Bose–Hubbard model on the diamond lattice at fixed chemical potential: moment bootstrap

Each site of the infinite diamond lattice holds any number of bosons, n = b†b. A site has 4 neighbours.
H = −Σ_⟨ij⟩ (b_i†b_j + h.c.) + 4 Σ n_i(n_i − 1) − Σ n_i.
Bound e, the lowest energy per site over all particle numbers.

Bounds and proved ranges are rounded outwards (lower ends down, upper ends up). Gaps come from the rounded bounds.

For a first lower bound, dropping (b_i − b_j)†(b_i − b_j) ≥ 0 from every bond leaves 4n(n − 1) − 5n on each site. For n = 0, 1, 2, … this convex function starts 0, −5, −2, 9, so e ≥ −5.

Trial states give the upper bounds −2.537 from a mean-field product with ⟨n⟩ = 0.92 and |⟨b⟩| = 0.86; −2.570 from a product of clusters of 4 sites.

The bootstrap works with the moments of a large periodic lattice's ground state, which stays a ground state when averaged over the space group, complex conjugation and the global phase. Let 1 be a neighbour of site 0, and average over the choices. Then
e = −⟨n⟩ + 4⟨b†²b²⟩ − 4⟨b₀†b₁⟩.
Minimizing this under constraints that the ground state obeys gives a lower bound. For any operators O, the matrix ⟨O†O′⟩ is positive (positivity), and ⟨[H, O]⟩ = 0 (stationarity). As no O can lower the energy, the matrix G(O, O′) = ½⟨O†[H, O′] + O′†[H, O]⟩ is positive too (stability). For example,
G(b, b) = ⟨n⟩ − 8⟨b†²b²⟩ + 4⟨b₀†b₁⟩
G(b†, b†) = −1 + 15⟨n⟩ + 8⟨b†²b²⟩ − 4⟨b₀†b₁⟩
G(n, n) = 4⟨b₀†b₁⟩
G(b², b²) = −6⟨b†²b²⟩ − 16⟨b†³b³⟩ + 8⟨b₀†²b₀b₁⟩
G(b†b², b†b²) = −7⟨b†²b²⟩ − 23⟨b†³b³⟩ − 8⟨b†⁴b⁴⟩ + 8⟨b₀†²b₀b₁⟩ + 4⟨b₀†³b₀²b₁⟩
G(b†², b†²) = 12 + 120⟨n⟩ + 102⟨b†²b²⟩ + 16⟨b†³b³⟩ − 16⟨b₀†b₁⟩ − 8⟨b₀†²b₀b₁⟩
G(b, b†b²) = −7⟨b†²b²⟩ − 8⟨b†³b³⟩ + 4⟨b₀†²b₀b₁⟩

The first rung is positivity for the operators 1, b₀², b₀³, and b, b† and n on site 0 and its 4 neighbours. Later rungs add stationarity and stability, which grow with the moments in use, and these groups of operators with their adjoints (not counting any that the first rung has):
hops (8 operators): b_i†b_j, n_j on bonds at site 0
far (24 operators): b within two steps
two-step (36 operators): b_i†b_k for two-step paths that contain site 0
cubics (42 operators): b_i, n_i b_i, n_i b_j, b_i†b_j² on the hops' bonds
pairs (17 operators): b_i², b_i b_j there
quartics (25 operators): b_i†²b_i², b_i†²b_i b_j, n_i n_j there
integers: ⟨O†(n₀ − m)(n₀ − m − 1)O′⟩ is positive, for m = 0…3 and O of degree 2 or less
Each dual certificate is checked in interval arithmetic. Its residual is controlled by a priori bounds ⟨b†ᵏbᵏ⟩ ≤ 1.7, 1.1, 0.82, 0.77, … for k = 1, 2, …, which follow from G(bᵏ, bᵏ) ≥ 0.

Each row keeps the earlier constraints. Where there was a choice, the first column shows the gap that each candidate would leave, and the best was taken. Gaps to −2.570 are relative to the size of the best trial state's hopping energy, which is 2.96.
gap if added | added | moments | largest matrix | e ≥ | gap | seconds (other candidates excluded)
– | first rung | 7 | 6 | −5.063 | 84% | 0.02
– | stationarity and stability | 11 | 6 | −5.063 | 84% | 0.02
hops 21%, far 84%, two-step 46%, cubics 20%, pairs 84%, quartics 74%, integers 82% | cubics | 35 | 26 | −3.149 | 20% | 0.04
hops 14%, far 18%, two-step 15%, pairs 18%, quartics 14%, integers 15% | hops | 45 | 26 | −2.980 | 14% | 0.06
far 13%, two-step 11%, pairs 13%, quartics 11%, integers 13% | two-step | 83 | 50 | −2.894 | 11% | 0.1
far 9.7%, pairs 10%, quartics 7.9%, integers 9.0% | quartics | 193 | 75 | −2.803 | 7.9% | 0.5
far 6.6%, pairs 7.7%, integers 7.6% | far | 245 | 75 | −2.764 | 6.6% | 0.8
pairs 6.3%, integers 6.3% | integers | 251 | 75 | −2.755 | 6.3% | 0.9
– | pairs | 251 | 75 | −2.755 | 6.3% | 0.7
The last rung has 28 stationarity equations. Its gap is 13% without stability, 8.2% without cubics, 8.2% without two-step, 7.7% without hops, 7.7%* without quartics, 7.6% without far, 6.4% without stationarity and still 6.3% without integers or without pairs. An asterisk means that the solver stalled short of the optimum, and the entry is the best that was certified with those constraints or some of them.

Some optimal moments of the first and last rungs follow. They are uncertified, and quantities at an optimum use their unrounded values. Extremizing a moment on the last rung, with the energy held below the best trial state's, proves a range for it. A dash marks a first-rung moment that isn't in e.
moment | first rung | last rung | proved range
⟨n⟩ | 1.13 | 0.95 | 0.82 to 1.05
⟨b†²b²⟩ | 0.14 | 0.32 | 0.19 to 0.40
⟨b₀†b₁⟩ | 1.13 | 0.77 | 0.61 to 0.83
⟨n₀n₁⟩ | – | 0.84 | 0.61 to 1.03
⟨b†³b³⟩ | – | 0.041 | 0.012 to 0.064
At the last optimum, G(b, b†b²)² ≤ G(b, b) G(b†b², b†b²) reads 0.699² ≤ 1.49 × 0.889. The bounds leave open whether the density is exactly 1. In all, −2.755 ≤ e ≤ −2.570. Fitted to the last rung's moments, the operator A ≈ b₀ + 1.26n₀b₀ − 0.38 Σ_j b_j + 0.016n₀ Σ_j b_j − 0.1 Σ_j n_j b_j has ⟨A†A⟩ = 0.0022 before rounding, against 0.95 for its first term alone, so its square is a nearly tight constraint.

With stationarity, stability, cubics, hops and two-step added, at other chemical potentials:
coefficient of Σ n | e ≥ | trial state's e | ⟨n⟩
3 | −0.201 | −0.124 | 0.12 to 0.43
1 | −1.25 | −1.01 | 0.41 to 0.85
−3 | −5.06 | −4.67 | 0.89 to 1.39
−5 | −7.73 | −7.29 | 1.15 to 1.65